Testing a 2-RDM bound against second-order perturbation theory: 6 electrons in 6 orbitals of the molecule OC1=NCC1

The molecule C₃H₅NO (SMILES OC1=NCC1, with its heavy atoms numbered from the left). Bond lengths in Å: C2–N 1.28; N–C4 1.48; C2–C5 1.49. We keep 6 electrons in 6 localized RHF/6-31G orbitals, and freeze the other 32. Filled in the mean field: 1 = σ(N–C4), 2 = σ(C2–C5), 3 = π(C2–N). Empty: 4 = π*(C2–N), 5 = σ*(N–C4), 6 = σ*(C2–C5).

H = Σ h_pq E_pq + ½ Σ (pq|rs)(E_pq E_rs − δ_qr E_ps), where E_pq = a_p†a_q + b_p†b_q, and a and b annihilate up and down electrons. Our bounds are for this finite model, defined by these rounded integrals, with h_pq = h_qp, (pq|rs) = (qp|rs) = (rs|pq) and all others zero. Repulsion integrals under 3 were replaced by their mean field. All energies are in millihartree.
h11 = −3009, h22 = −2826, h33 = −2554, h44 = −2194, h55 = −2012, h66 = −1829, h12 = −89, h15 = −239, h16 = 4, h25 = 1, h26 = −184, h34 = 81, h56 = −61
(11|11) = 715, (11|22) = 311, (11|33) = 453, (11|44) = 411, (11|55) = 650, (11|66) = 305, (22|22) = 701, (22|33) = 366, (22|44) = 428, (22|55) = 298, (22|66) = 635, (33|33) = 503, (33|44) = 486, (33|55) = 426, (33|66) = 360, (44|44) = 521, (44|55) = 390, (44|66) = 421, (55|55) = 644, (55|66) = 296, (66|66) = 626
(13|13) = 26, (14|14) = 18, (15|15) = 172, (23|23) = 16, (24|24) = 26, (26|26) = 155, (34|34) = 146, (35|35) = 14, (36|36) = 11, (45|45) = 13, (46|46) = 23
(11|15) = 50, (11|16) = −13, (11|25) = −5, (11|26) = 18, (11|34) = −115, (11|56) = −13, (22|12) = −5, (22|15) = 3, (22|16) = 5, (22|25) = 9, (22|26) = 24, (22|34) = 99, (22|56) = −9, (33|15) = 100, (33|26) = 68, (33|34) = −50, (33|56) = −7, (44|15) = 89, (44|26) = 96, (44|34) = 11, (44|56) = −7, (55|15) = 20, (55|16) = −11, (55|25) = −5, (55|26) = 10, (55|34) = −109, (55|56) = −12, (66|12) = −4, (66|15) = 5, (66|16) = 6, (66|25) = 9, (66|26) = 7, (66|34) = 93, (66|56) = −9
(13|14) = −20, (13|35) = 16, (13|45) = −16, (14|23) = −3, (14|24) = −5, (14|35) = −14, (14|45) = 14, (14|46) = −4, (15|16) = −4, (15|26) = 22, (15|34) = −59, (15|56) = −7, (16|34) = 6, (23|24) = 20, (23|36) = 12, (23|46) = 18, (24|36) = 15, (24|46) = 23, (25|34) = 3, (26|34) = 41, (26|56) = 4, (34|56) = 5, (35|45) = −13, (36|46) = 15

To see why a bound on the energy E of the lowest singlet is loose, we weaken the correlation. Let F = Σ ε_p n_p, where ε is the diagonal of the Fock matrix, and replace H by F + λ(H − F). Does the bound get the energy right to second order in λ, and which conditions make it do so? The variational 2-RDM (two-electron reduced density matrix) lower bound, or bootstrap, is a semidefinite program. Its unknowns are the one- and two-body moments (expectation values), and it minimizes ⟨H⟩ under conditions that the true state meets. The moments that it finds, the minimizer, need not be those of any state. They can be taken real, and averaged over spin rotations and the changes of orbitals' signs that leave H unchanged. We start with the sum rules ⟨N⟩ = 6, ⟨E_pq N⟩ = 6⟨E_pq⟩ and ⟨S²⟩ = 0, and with ⟨O†O⟩ ≥ 0 for every O that removes two electrons (the P condition), adds two (Q) or moves one (G). At each step we try further conditions, shortlist them by their results, and from that list keep the cheapest that gains at least three quarters as much as the best, as λ → 0 when we aim at weak coupling and otherwise at λ = 1.

For orbital 1, say, α1 = a1†a1, β1 = b1†b1, α1′ = 1 − α1, n1 = E11, m1 = 2 − n1, S1 is its spin, and z1 and d1 project on zero and double occupation. A configuration lists the number of electrons in each orbital. The upper bound comes from a trial state, here the lowest singlet eigenvector, at −10487.244. Its main configurations, with their weights rounded down, are 222000 95.0%, 220200 2.7%, 022020 0.82%, 202002 0.62%, 121110 0.34%, 211101 0.22%. Numbers are computed in floating point unless they are called proved. Proved bounds are rounded outwards. Unproved energies and gains can be off by 1 in their last digit, as we round them so that they add up. Working uses the printed numbers, an expectation value given without working uses the unrounded moments, and a 0 may be a small number rounded.

The ε_p = h_pp + Σ_i [2(pp|ii) − (pi|pi)], summed over filled i, are −792, −787, −455, 266, 550 and 605. The mean-field determinant has ⟨H⟩ = −10423.
Second-order perturbation theory lowers the energy by λ² times the sum over excitations of a squared matrix element divided by the rise in F. That is 146²/1442 ≈ 14.78 for 33→44, 172²/2684 ≈ 11.02 for 11→55, 155²/2784 ≈ 8.63 for 22→66, 4(14² − (−14)·(−59) + 59²)/2063 ≈ 5.53 for 13→45, 4(15² − 15·41 + 41²)/2113 ≈ 2.44 for 23→46, 4·22²/2734 ≈ 0.71 for 12→56, 26²/2106 ≈ 0.32 for 22→44, 18²/2116 ≈ 0.15 for 11→44 and 0.28 for the rest, which add up to 43.86.

At λ = 1, ½ and ¼, the lowest singlet's energy less the determinant's, divided by λ², is −64.244, −51.851 and −47.484. The gaps that P, Q and G leave, divided by λ², are 4.352, 2.763 and 2.325. Their limit as λ → 0 comes from another semidefinite program, for the first- and second-order changes in the moments, and is 2.018. It isn't zero, so P, Q and G get even the second-order energy wrong.

Step 1. We aim at weak coupling, and look at λ = ¼, with the lowest eigenvector there as the trial state. We show a few of the moments, rounded, in units of 10⁻⁶. We mostly pick ones that differ a lot from the trial state's, or that a test below depends on.
moment | meaning | trial state | minimizer
d4 | π*(C2–N) doubly occupied | 802 | 871
z2 | σ(C2–C5) empty | 238 | 273
m1m2 | holes in σ(N–C4) times holes in σ(C2–C5) | 20 | 468
m1n6 | holes in σ(N–C4) times electrons in σ*(C2–C5) | 20 | 455
S3·S4 | spin correlation of π(C2–N) and π*(C2–N) | −173 | −164
E51² | a pair from σ(N–C4) to σ*(N–C4) | −34635 | −35926
E32E64 | electrons from σ(C2–C5) to π(C2–N) and from π*(C2–N) to σ*(C2–C5) | −576 | −796
Against the trial state, the minimizer changes the terms of H that move no electrons by +0.151. Among the others, it saves most on moving a pair from σ(N–C4) to σ*(N–C4) (−0.056), then a pair from σ(C2–C5) to σ*(C2–C5) (−0.055), then a pair from π(C2–N) to π*(C2–N) (−0.050).
With K = n4 + n5 + n6 electrons excited, ⟨K(K − 1)⟩/⟨K⟩ would be 1 for double excitations alone. It is 1.00 in the trial state and 1.64 in the minimizer, whose excitations come in larger bunches.

To leading order, a double excitation's probability is the square of its amplitude, the moment that moves two electrons from given filled to given empty spin orbitals. So the sum of those squares, divided by half the number of excited electrons, should be at most 1 to that order. It is 0.998 in the trial state and 1.062 in the minimizer, which gets more amplitude than it pays for in excited electrons.

To find the numbered tests, we scan thousands of simple inequalities at the minimizer, and pick a few that it breaks, favouring short ones with a large estimated gain.

Erdahl's T2 condition is ⟨O†O + OO†⟩ ≥ 0 for any sum O of products of a creator followed by two annihilators. The three-body terms cancel.
(1) This tests the amplitude for moving two electrons from σ(C2–C5) and π*(C2–N) to π(C2–N) and σ*(C2–C5) with the T2 operators u = b2†a2a6 and v = b3†a2a4, writing (u,v) for ⟨u†v + vu†⟩.
(u,u) = ⟨α2β2′α6 + α2′β2α6′⟩ = ⟨α2′ − α2′β2′ − α2′α6 + β2′α6⟩ = 306 − 273 − 305 + 265 = −7, which is already impossible
(v,v) = ⟨α2β3′α4 + α2′β3α4′⟩ = ⟨α2′ − α2′β3′ − α2′α4 + β3′α4⟩ = 306 − 107 − 107 + 853 = 945
(u,v) = ⟨−a6†b3†b2a4⟩ = 165
For O = 6u − v, (O,O) = 36(−7) + 945 − 12(165) = −1287, which is impossible. The trial state gives 290. Mixing in 1287/1577 ≈ 82% of the trial state would repair it, so alone it can close at most that much of the gap.

(2) X = α3′ + β4 − α4 takes integer values, so X(X − 1) ≥ 0.
⟨½X(X − 1)⟩ = ⟨α4 − α3′α4 + α3′β4 − α4β4⟩ = 964 − 962 + 853 − 871 = −16, which is impossible. The trial state gives 17.4.

T1 is like T2, but for products of three annihilators. T2′ extends T2 by letting each of its two squares add its own single annihilators, on any of the same orbitals, to O. Braces limit O to some orbitals. Three sets in braces give the orbitals for each of O's three factors. Doublet or quartet limits O to that spin. We can ask that a few orbitals have a positive reduced density matrix, with only the electron numbers and spins that the other orbitals can complete. Its higher moments are new unknowns, shared with any other condition on those orbitals.
A condition's cost is its number of Lagrange multipliers: one for an equation or inequality, and r(r + 1)/2 for each spin block with r rows, which makes 2034 for P, Q and G.
Several candidates are chosen in advance, with each factor on all the filled or all the empty orbitals. They include two blocks of T2′ that we already expect, together, to get the second order right. To search for good orbitals for another condition, we estimate the gains of many choices at the λ that we look at, solve with up to three of the most promising, and list the best at that λ. Other candidates may just take the orbitals of a numbered test. In all we solve with 18 conditions, and list 13.
condition | cost | gap/λ² at 1 | at ½ | at ¼ | as λ → 0
(1) alone | 1 | 4.000 | 2.423 | 2.039 | 1.785
density matrix of {3,4} | 15 | 4.352 | 2.702 | 2.254 | 1.944
density matrices of {1,3,5}, {1,4,5}, {2,3,6} and {2,4,6} | 420 | 3.182 | 1.279 | 0.967 | 0.810
T1 on {1,2,3}{1,2,3}{4,5,6} | 423 | 1.880 | 0.482 | 0.231 | 0.172
T2 on {1,2,3}†{4,5,6}{4,5,6} | 423 | 4.352 | 2.763 | 2.325 | 2.018
T2′ on {1,2,3}†{4,5,6}{4,5,6} | 825 | 2.689 | 0.907 | 0.438 | 0.141
T2′ on {4,5,6}†{1,2,3}{1,2,3} | 825 | 2.714 | 1.046 | 0.592 | 0.288
T1 on {1,2,3,4,6} | 875 | 2.381 | 1.183 | 0.887 | 0.727
doublet T1 on {1,3,6}{3,4,5}{1,2,4,5,6} | 1431 | 1.819 | 0.663 | 0.413 | 0.291
T2′ on {2,3,4,6}†{4,6}{2,3,4} | 1588 | 2.927 | 1.536 | 1.221 | 1.039
T2′ on {1,2,3}†{4,5,6}{4,5,6} plus T2′ on {4,5,6}†{1,2,3}{1,2,3} | 1650 | 2.294 | 0.723 | 0.299 | 0.000
T2 on {4,5,6}†{1,2,3}{4,5,6} | 1863 | 2.413 | 0.998 | 0.687 | 0.534
doublet T1 | 2485 | 0.958 | 0.196 | 0.078 | 0.053
The cheapest that gets the second order right, to these digits, is T2′ on {1,2,3}†{4,5,6}{4,5,6} plus T2′ on {4,5,6}†{1,2,3}{1,2,3}. We keep T1 on {1,2,3}{1,2,3}{4,5,6}.

Step 2. We aim at weak coupling, and look at λ = ¼, with the lowest eigenvector there as the trial state.
moment | meaning | trial state | minimizer
m1n4 | holes in σ(N–C4) times electrons in π*(C2–N) | 203 | 271
m2n5 | holes in σ(C2–C5) times electrons in σ*(N–C4) | 20 | 775
n5n6 | electrons in σ*(N–C4) times electrons in σ*(C2–C5) | 19 | 763
E41E42 | electrons from σ(N–C4) to π*(C2–N) and from σ(C2–C5) to π*(C2–N) | 1424 | 3747
E51E56 | electrons from σ(N–C4) to σ*(N–C4) and from σ*(C2–C5) to σ*(N–C4) | 7 | 46
⟨K(K − 1)⟩/⟨K⟩ is 1.53, against 1.00 in the trial state.

The ratio of squared amplitudes to excited pairs is now 1.004.

(3) This tests the amplitude for moving two electrons from σ(N–C4) and π*(C2–N) to π(C2–N) and σ*(N–C4) with the T2 operators u = b1†a1a5, v = b3†a1a4 and w = b5†a1a6.
(u,u) = ⟨α1β1′α5 + α1′β1α5′⟩ = ⟨α1′ − α1′β1′ − α1′α5 + β1′α5⟩ = 402 − 302 − 395 + 304 = 9
(v,v) = ⟨α1β3′α4 + α1′β3α4′⟩ = ⟨α1′ − α1′β3′ − α1′α4 + β3′α4⟩ = 402 − 74 − 58 + 805 = 1075
(w,w) = ⟨α1β5′α6 + α1′β5α6′⟩ = ⟨α6 + α1′β5 − α1′α6 − β5α6⟩ = 282 + 304 − 185 − 192 = 209
(u,v) = ⟨−a5†b3†b1a4⟩ = −98
(u,w) = ⟨−a5†b5†b1a6⟩ = −23
(v,w) = ⟨−a4†b5†b3a6⟩ = −2
For O = 11u + v + w, (O,O) = 121(9) + 1075 + 209 + 22(−98) + 22(−23) + 2(−2) = −293, which is impossible. The trial state gives 721.

(4) This tests the amplitude for moving two electrons from σ(N–C4) and π*(C2–N) to π(C2–N) and σ*(N–C4) with the T1 operators u = a1b4a5, v = a1a4b5 and w = a3a5b5.
(u,u) = ⟨α1β4α5 + α1′β4′α5′⟩ = ⟨α1′ − α1′β4 − α1′α5 + β4α5⟩ = 402 − 77 − 395 + 74 = 4
(v,v) = ⟨α1α4β5 + α1′α4′β5′⟩ = ⟨α1′ − α1′α4 − α1′β5 + α4β5⟩ = 402 − 58 − 304 + 74 = 114
(w,w) = ⟨α3α5β5 + α3′α5′β5′⟩ = ⟨α3′ − α3′α5 − α3′β5 + α5β5⟩ = 936 − 57 − 75 + 306 = 1110
(u,v) = ⟨−a4†b5†b4a5⟩ = −23
(u,w) = ⟨−a3†b5†b4a1⟩ = −98
(v,w) = ⟨a3†a5†a4a1⟩ = 325
For O = 8u − v + w, (O,O) = 64(4) + 114 + 1110 − 16(−23) + 16(−98) − 2(325) = −370, which is impossible. The trial state gives 199. So alone it can close at most 370/569 ≈ 65% of the gap.

We solve with 9 conditions, and list 8.
condition | cost | gap/λ² at 1 | at ½ | at ¼ | as λ → 0
(4) alone | 1 | 1.880 | 0.479 | 0.226 | 0.171
(3) with any coefficients | 6 | 1.876 | 0.481 | 0.229 | 0.165
T1 on {1,2,3}{4,5,6}{4,5,6} | 423 | 1.769 | 0.452 | 0.209 | 0.151
T2′ on {4,5,6}†{1,2,3}{1,2,3} | 825 | 1.662 | 0.366 | 0.137 | 0.046
T2′ on {1,2,3}†{4,5,6}{4,5,6} plus T2′ on {4,5,6}†{1,2,3}{1,2,3} | 1650 | 1.329 | 0.256 | 0.087 | 0.000
T2 on {1,2,5,6}†{1,5,6}{1,2,5,6} | 2130 | 1.811 | 0.433 | 0.208 | 0.154
T2′ on {1,2,3,5}†{1,4,6}{2,4,6} | 2646 | 1.671 | 0.393 | 0.194 | 0.146
all of T1 | 2695 | 0.827 | 0.147 | 0.050 | 0.031
The cheapest that gets the second order right, to these digits, is T2′ on {1,2,3}†{4,5,6}{4,5,6} plus T2′ on {4,5,6}†{1,2,3}{1,2,3}. We keep T2′ on {1,2,3}†{4,5,6}{4,5,6} plus T2′ on {4,5,6}†{1,2,3}{1,2,3}.

Step 3. We aim at full strength, and look at λ = 1. The unit is now 10⁻⁵.
moment | meaning | trial state | minimizer
m2m3 | holes in σ(C2–C5) times holes in π(C2–N) | 335 | 931
m2n4 | holes in σ(C2–C5) times electrons in π*(C2–N) | 418 | 964
m2n5 | holes in σ(C2–C5) times electrons in σ*(N–C4) | 92 | 940
n5n6 | electrons in σ*(N–C4) times electrons in σ*(C2–C5) | 72 | 818
E51E43 | electrons from σ(N–C4) to σ*(N–C4) and from π(C2–N) to π*(C2–N) | 10031 | 10925
Against the trial state, the minimizer changes the terms of H that move no electrons by +3.20. Among the others, it saves most on moving two electrons from σ(N–C4) and π(C2–N) to π*(C2–N) and σ*(N–C4) (−1.17), then two electrons from σ(C2–C5) and π(C2–N) to π*(C2–N) and σ*(C2–C5) (−0.70), then a pair from π(C2–N) to π*(C2–N) (−0.59).
⟨K(K − 1)⟩/⟨K⟩ is 1.32, against 1.04 in the trial state.

(5) This tests the amplitude for moving two electrons from σ(C2–C5) and π*(C2–N) to π(C2–N) and σ*(C2–C5) with the T1 operators u = a2b4a6, v = b2a3a6 and w = a2b2a4.
(u,u) = ⟨α2β4α6 + α2′β4′α6′⟩ = ⟨α2′ − α2′β4 − α2′α6 + β4α6⟩ = 889 − 265 − 808 + 228 = 44
(v,v) = ⟨β2α3α6 + β2′α3′α6′⟩ = ⟨α6 + β2′α3′ − β2′α6 − α3′α6⟩ = 834 + 286 − 738 − 198 = 184
(w,w) = ⟨α2β2α4 + α2′β2′α4′⟩ = ⟨α4 + α2′β2′ − α2′α4 − β2′α4⟩ = 3307 + 742 − 217 − 265 = 3567
(u,v) = ⟨−a2†b4†b2a3⟩ = 102
(u,w) = ⟨a6†b4†b2a4⟩ = −124
(v,w) = ⟨−a3†a6†a4a2⟩ = 696
For O = 4u − 4v + w, (O,O) = 16(44) + 16(184) + 3567 − 32(102) + 8(−124) − 8(696) = −2609, which is impossible. The trial state gives 1878.

(6) This tests the amplitude for moving an electron from π(C2–N) to π*(C2–N) with the T2 operators u = b3†a2a6, v = b4†a2a6 and w = b2†a3a6.
(u,u) = ⟨α2β3′α6 + α2′β3α6′⟩ = ⟨α2′ − α2′β3′ − α2′α6 + β3′α6⟩ = 889 − 286 − 808 + 223 = 18
(v,v) = ⟨α2β4′α6 + α2′β4α6′⟩ = ⟨α6 + α2′β4 − α2′α6 − β4α6⟩ = 834 + 265 − 808 − 228 = 63
(w,w) = ⟨β2′α3α6 + β2α3′α6′⟩ = ⟨α3′ − β2′α3′ + β2′α6 − α3′α6⟩ = 3263 − 286 + 738 − 198 = 3517
(u,v) = ⟨b4†b3α2′ − b4†b3α6⟩ = 85 − 24 = 61
(u,w) = ⟨−a3†b3†b2a2⟩ = −282
(v,w) = ⟨−a3†b4†b2a2⟩ = 29
For O = 12u − 7v + w, (O,O) = 144(18) + 49(63) + 3517 − 168(61) + 24(−282) − 14(29) = −8226, which is impossible. The trial state gives 2910.

We solve with 7 conditions, and list 5.
condition | cost | gap/λ² at 1 | at ½ | at ¼ | as λ → 0
T2 on {2,3,4}†{6}{2,3} | 99 | 1.216 | 0.256 | 0.087 | 0.000
density matrix of {2,3,4,6} | 860 | 0.943 | 0.187 | 0.062 | 0.000
T2 on {1,2,3}†{1,2,3}{4,5,6} | 1863 | 1.259 | 0.248 | 0.083 | 0.000
quartet T2 on {1,3,4,5,6}†{1,3,4,5,6}{2,3,4,5,6} | 2850 | 0.773 | 0.134 | 0.038 | 0.000
T2 on {2,3,4}†{1,2,3,4}{3,4,5,6} | 4350 | 0.956 | 0.199 | 0.066 | 0.000
We keep quartet T2 on {1,3,4,5,6}†{1,3,4,5,6}{2,3,4,5,6}.

Step 4. We aim at full strength, and look at λ = 1.
moment | meaning | trial state | minimizer
m2n5 | holes in σ(C2–C5) times electrons in σ*(N–C4) | 92 | 380
m2n6 | holes in σ(C2–C5) times electrons in σ*(C2–C5) | 2906 | 3005
n5n6 | electrons in σ*(N–C4) times electrons in σ*(C2–C5) | 72 | 326
E32E42 | electrons from σ(C2–C5) to π(C2–N) and from σ(C2–C5) to π*(C2–N) | 46 | −21
E51E43 | electrons from σ(N–C4) to σ*(N–C4) and from π(C2–N) to π*(C2–N) | 10031 | 10706
Against the trial state, the minimizer changes the terms of H that move no electrons by +1.70. Among the others, it saves most on moving two electrons from σ(N–C4) and π(C2–N) to π*(C2–N) and σ*(N–C4) (−0.76), then two electrons from σ(C2–C5) and π(C2–N) to π*(C2–N) and σ*(C2–C5) (−0.45).

(7) This tests the amplitude for moving a pair from σ(C2–C5) to π(C2–N) with the T1 operators u = a2b2a6, v = b3a4a6 and w = a3b3a6.
(u,u) = ⟨α2β2α6 + α2′β2′α6′⟩ = ⟨α6 + α2′β2′ − α2′α6 − β2′α6⟩ = 820 + 709 − 787 − 715 = 27
(v,v) = ⟨β3α4α6 + β3′α4′α6′⟩ = ⟨β3′ − β3′α4 − β3′α6 + α4α6⟩ = 3171 − 2913 − 125 + 60 = 193
(w,w) = ⟨α3β3α6 + α3′β3′α6′⟩ = ⟨α6 + α3′β3′ − α3′α6 − β3′α6⟩ = 820 + 2853 − 101 − 125 = 3447
(u,v) = ⟨−a4†b3†b2a2⟩ = 11
(u,w) = ⟨a3†b3†b2a2⟩ = 280
(v,w) = ⟨a4†a3β3′ − a4†a3α6⟩ = −435 − 11 = −446
For O = 16u − 5v − 2w, (O,O) = 256(27) + 25(193) + 4(3447) − 160(11) − 64(280) + 20(−446) = −3075, which is impossible. The trial state gives 4721. So alone it can close at most 3075/7796 ≈ 39% of the gap.

We solve with 7 conditions, and list 5.
condition | cost | gap/λ² at 1 | at ½ | at ¼ | as λ → 0
(7) alone | 1 | 0.763 | 0.134 | 0.038 | 0.000
T1 on {1,2,3}{4,5,6}{4,5,6} | 423 | 0.771 | 0.134 | 0.038 | 0.000
density matrix of {2,3,4,6} | 860 | 0.645 | 0.107 | 0.029 | 0.000
all of T1 | 2695 | 0.537 | 0.093 | 0.025 | 0.000
T2 on {2,3,4,5,6}†{2,3,4}{1,2,3,4,6} | 6600 | 0.630 | 0.121 | 0.035 | 0.000
We keep all of T1.

At λ = 1 the gap is now 0.537, and the error in the second-order energy has gone from 2.018 to 0.000. Leaving out each addition in turn would lose 0.000, 0.253, 0.006 and 0.236 at λ = 1. For comparison, P, Q and G would leave 0.827 with all of T1 at a cost of 2695, or 0.096 with all of T2′ at a cost of 30201.

For the conditions that we kept, the Lagrange multipliers write H as a constant plus terms with nonnegative expectation values (a sum-of-squares certificate, too long to print). Rounding them and the trial state, checking in exact arithmetic and rounding the result outwards proves −10487.781 ≤ E ≤ −10487.244.
Evaluating the certificate in the trial state shows where the remaining gap is, rounded so as to add up: 0.020 in P, 0.025 in Q, 0.362 in G, 0.048 in T2′ on {1,2,3}†{4,5,6}{4,5,6} plus T2′ on {4,5,6}†{1,2,3}{1,2,3}, 0.016 in quartet T2 on {1,3,4,5,6}†{1,3,4,5,6}{2,3,4,5,6} and 0.066 in all of T1. The other condition has under 0.001.